Do the charges −1, −1.05 and 1.2 bind at masses 1, 0.8 and 1/2?

In the 3D continuum (ħ = 1), three particles with masses 1, 0.8 and 1/2 and charges −1, −1.05 and 1.2 have
H = p₁²/2 + 5p₂²/8 + p₃² + 1.05/r₁₂ − 1.2/r₁₃ − 1.26/r₂₃.
E is the bottom of the spectrum at zero total momentum.

Final and intermediate bounds are rounded outwards (lower ones down, upper ones up), with their coefficients rounded in the safe direction. Percentages come from the printed numbers.

1. The threshold. The atom 13 has reduced mass 1/3 and energy −0.24 and the atom 23 has reduced mass 4/13 and energy −3969/16250, so binding means E < −3969/16250 ≈ −0.24425. Far away, particle 1 feels −0.15/r, which guarantees some binding but not how much.

2. One exponential. Any state's mean energy bounds E from above. Put r₁₂ = x + y, r₁₃ = x + z, r₂₃ = y + z, with volume r₁₂r₁₃r₂₃ dx dy dz. For the weight exp(−αx − βy − γz), let Π = αβγ. In units of 1/Π³, the overlap (the integral of 1) is 2(α + β + γ)(αβ + αγ + βγ) − 4Π, and the integral of 1/r₁₂ is 2α²β² + (α + β + γ)Π. By parts, ψ = e^(−F) has ⟨p²⟩ = ⟨∇²F⟩/2. Between two exponentials with exponents a, b and a′, b′ at a particle, its p² gives (a + b)(a′ + b′) − (ab′ + a′b)(1 − cos θ), with θ the angle there, and the integral of 1 − cos θ₁ is 4α²(β + γ). Take ψ = exp(−r₁₃/2 − r₂₃/2).
ψ² has (α, β, γ) = (1, 1, 2), Π = 2 and overlap 2·4·5 − 4·2 = 32. 1/r₁₂ gives 2·1² + 8 = 10, 1/r₁₃ gives 2·2² + 8 = 16 and 1/r₂₃ gives 2·2² + 8 = 16.
Then p₁² gives (1/2)·16 = 8, p₂² gives (1/2)·16 = 8 and p₃² gives (1/2)·16 + (1/2)·16 = 16. The kinetic energy is (1/2)·8 + (5/8)·8 + 16 = 25 and the net attraction is −1.05·10 + 1.2·16 + 1.26·16 = 28.86.
Multiplying the exponents by λ gives ⟨H⟩ ≤ 0.78125λ² − 0.901875λ. At λ = 0.5772, E ≤ −0.901875²/(4·0.78125) ≤ −0.26028. That is 6.6% below −3969/16250.

3. Two exponentials. Take ψ = φ + 0.9χ, with φ = exp(−r₁₂ − 10r₁₃ − 3r₂₃) and χ = exp(−4r₁₃ − 10r₂₃).
φ² has (α, β, γ) = (22, 8, 26), Π = 4576 and overlap 2·56·956 − 4·4576 = 88768. 1/r₁₂ gives 2·176² + 256256 = 318208, 1/r₁₃ gives 2·572² + 256256 = 910624 and 1/r₂₃ gives 2·208² + 256256 = 342784.
Then p₁² gives 318208 + 10·910624 = 9424448, p₂² gives 318208 + 3·342784 = 1346560 and p₃² gives 10·910624 + 3·342784 = 10134592. The kinetic energy is (1/2)·9424448 + (5/8)·1346560 + 10134592 = 15688416 and the net attraction is −1.05·318208 + 1.2·910624 + 1.26·342784 = 1190538.24.
φχ has (α, β, γ) = (15, 14, 27), Π = 5670 and overlap 2·56·993 − 4·5670 = 88536. 1/r₁₂ gives 2·210² + 317520 = 405720, 1/r₁₃ gives 2·405² + 317520 = 645570 and 1/r₂₃ gives 2·378² + 317520 = 603288. The three 1 − cos θ give 36900, 32928 and 84564.
Then p₁² gives 44·88536 − 4·36900 = 3747984, p₂² gives 40·88536 − 10·32928 = 3212160 and p₃² gives 182·88536 − 112·84564 = 6642384. The kinetic energy is (1/2)·3747984 + (5/8)·3212160 + 6642384 = 10523976 and the net attraction is −1.05·405720 + 1.2·645570 + 1.26·603288 = 1108820.88.
χ² has (α, β, γ) = (8, 20, 28), Π = 4480 and overlap 2·56·944 − 4·4480 = 87808. 1/r₁₂ gives 2·160² + 250880 = 302080, 1/r₁₃ gives 2·224² + 250880 = 351232 and 1/r₂₃ gives 2·560² + 250880 = 878080.
Then p₁² gives 4·351232 = 1404928, p₂² gives 10·878080 = 8780800 and p₃² gives 4·351232 + 10·878080 = 10185728. The kinetic energy is (1/2)·1404928 + (5/8)·8780800 + 10185728 = 16376192 and the net attraction is −1.05·302080 + 1.2·351232 + 1.26·878080 = 1210675.2.
Relative to φ², the other two have the weights 1.8·(2288/2835)³ ≈ 0.9461966 and 0.81·(143/140)³ ≈ 0.8631952. The sums are about 248336 for the norm, 39782000 for the kinetic energy and 3284750 for the attraction.
Multiplying the exponents by λ gives ⟨H⟩ ≤ 160.195λ² − 13.2270λ. At λ ≈ 0.04128, E ≤ −13.2270²/(4·160.195) ≤ −0.27303.

Result: E ≤ −0.27303. The system is bound by at least 0.27303 − 3969/16250 ≥ 0.02878, or about 11.8% of the atom's binding energy. A large basis gives −0.28141 (uncertified), so the proof finds about 77% of the binding.
Step 3's state has ⟨1/r₁₂⟩ ≤ 0.161, ⟨1/r₁₃⟩ ≈ 0.303 and ⟨1/r₂₃⟩ ≈ 0.278. So it stays below −3969/16250 while the coefficient of 1/r₁₂ is under 1.05 + 0.02878/0.161 ≥ 1.22.

Second case. Three particles with masses 1, 0.8 and 1/2 and charges −1, −1.1 and 1.2 have
H = p₁²/2 + 5p₂²/8 + p₃² + 1.1/r₁₂ − 1.2/r₁₃ − 1.32/r₂₃.

1. The threshold. The atom 13 has reduced mass 1/3 and energy −0.24 and the atom 23 has reduced mass 4/13 and energy −2178/8125, so binding means E < −2178/8125 ≈ −0.26806. Far away, particle 1 feels −1/(10r), which guarantees some binding but not how much.

2. One exponential. Take ψ = exp(−r₁₃ − 7r₂₃/2).
ψ² has (α, β, γ) = (2, 7, 9), Π = 126 and overlap 2·18·95 − 4·126 = 2916. 1/r₁₂ gives 2·14² + 2268 = 2660, 1/r₁₃ gives 2·18² + 2268 = 2916 and 1/r₂₃ gives 2·63² + 2268 = 10206.
Then p₁² gives 2916, p₂² gives (7/2)·10206 = 35721 and p₃² gives 2916 + (7/2)·10206 = 38637. The kinetic energy is (1/2)·2916 + (5/8)·35721 + 38637 = 499365/8 and the net attraction is −1.1·2660 + 1.2·2916 + 1.32·10206 = 14045.12.
Multiplying the exponents by λ gives ⟨H⟩ ≤ 21.4063λ² − 4.81657λ. At λ ≈ 0.1125, E ≤ −4.81657²/(4·21.4063) ≤ −0.27094. That is 1.1% below −2178/8125.

3. Two exponentials. Take ψ = φ + 0.8χ, with φ = exp(−9r₁₃ − 4r₂₃) and χ = exp(−r₁₂ − 2r₁₃ − 9r₂₃).
φ² has (α, β, γ) = (18, 8, 26), Π = 3744 and overlap 2·52·820 − 4·3744 = 70304. 1/r₁₂ gives 2·144² + 194688 = 236160, 1/r₁₃ gives 2·468² + 194688 = 632736 and 1/r₂₃ gives 2·208² + 194688 = 281216.
Then p₁² gives 9·632736 = 5694624, p₂² gives 4·281216 = 1124864 and p₃² gives 9·632736 + 4·281216 = 6819488. The kinetic energy is (1/2)·5694624 + (5/8)·1124864 + 6819488 = 10369840 and the net attraction is −1.1·236160 + 1.2·632736 + 1.32·281216 = 870712.32.
φχ has (α, β, γ) = (12, 14, 24), Π = 4032 and overlap 2·50·792 − 4·4032 = 63072. 1/r₁₂ gives 2·168² + 201600 = 258048, 1/r₁₃ gives 2·288² + 201600 = 367488 and 1/r₂₃ gives 2·336² + 201600 = 427392. The three 1 − cos θ give 21888, 28224 and 59904.
Then p₁² gives 27·63072 − 9·21888 = 1505952, p₂² gives 40·63072 − 4·28224 = 2409984 and p₃² gives 143·63072 − 89·59904 = 3687840. The kinetic energy is (1/2)·1505952 + (5/8)·2409984 + 3687840 = 5947056 and the net attraction is −1.1·258048 + 1.2·367488 + 1.32·427392 = 721290.24.
χ² has (α, β, γ) = (6, 20, 22), Π = 2640 and overlap 2·48·692 − 4·2640 = 55872. 1/r₁₂ gives 2·120² + 126720 = 155520, 1/r₁₃ gives 2·132² + 126720 = 161568 and 1/r₂₃ gives 2·440² + 126720 = 513920.
Then p₁² gives 155520 + 2·161568 = 478656, p₂² gives 155520 + 9·513920 = 4780800 and p₃² gives 2·161568 + 9·513920 = 4948416. The kinetic energy is (1/2)·478656 + (5/8)·4780800 + 4948416 = 8175744 and the net attraction is −1.1·155520 + 1.2·161568 + 1.32·513920 = 701184.
Relative to φ², the other two have the weights 1.6·(13/14)³ ≈ 1.281050 and 0.64·(78/55)³ ≈ 1.825474. The sums are about 253095 for the norm, 32912900 for the kinetic energy and 3074710 for the attraction.
Multiplying the exponents by λ gives ⟨H⟩ ≤ 130.042λ² − 12.1484λ. At λ ≈ 0.04671, E ≤ −12.1484²/(4·130.042) ≤ −0.28372.

Result: E ≤ −0.28372. The system is bound by at least 0.28372 − 2178/8125 ≥ 0.01565, or about 5.8% of the atom's binding energy. A large basis gives −0.29193 (uncertified), so the proof finds about 66% of the binding.
Step 3's state has ⟨1/r₁₂⟩ ≤ 0.157, ⟨1/r₁₃⟩ ≈ 0.258 and ⟨1/r₂₃⟩ ≈ 0.326. So it stays below −2178/8125 while the coefficient of 1/r₁₂ is under 1.1 + 0.01565/0.157 ≥ 1.199.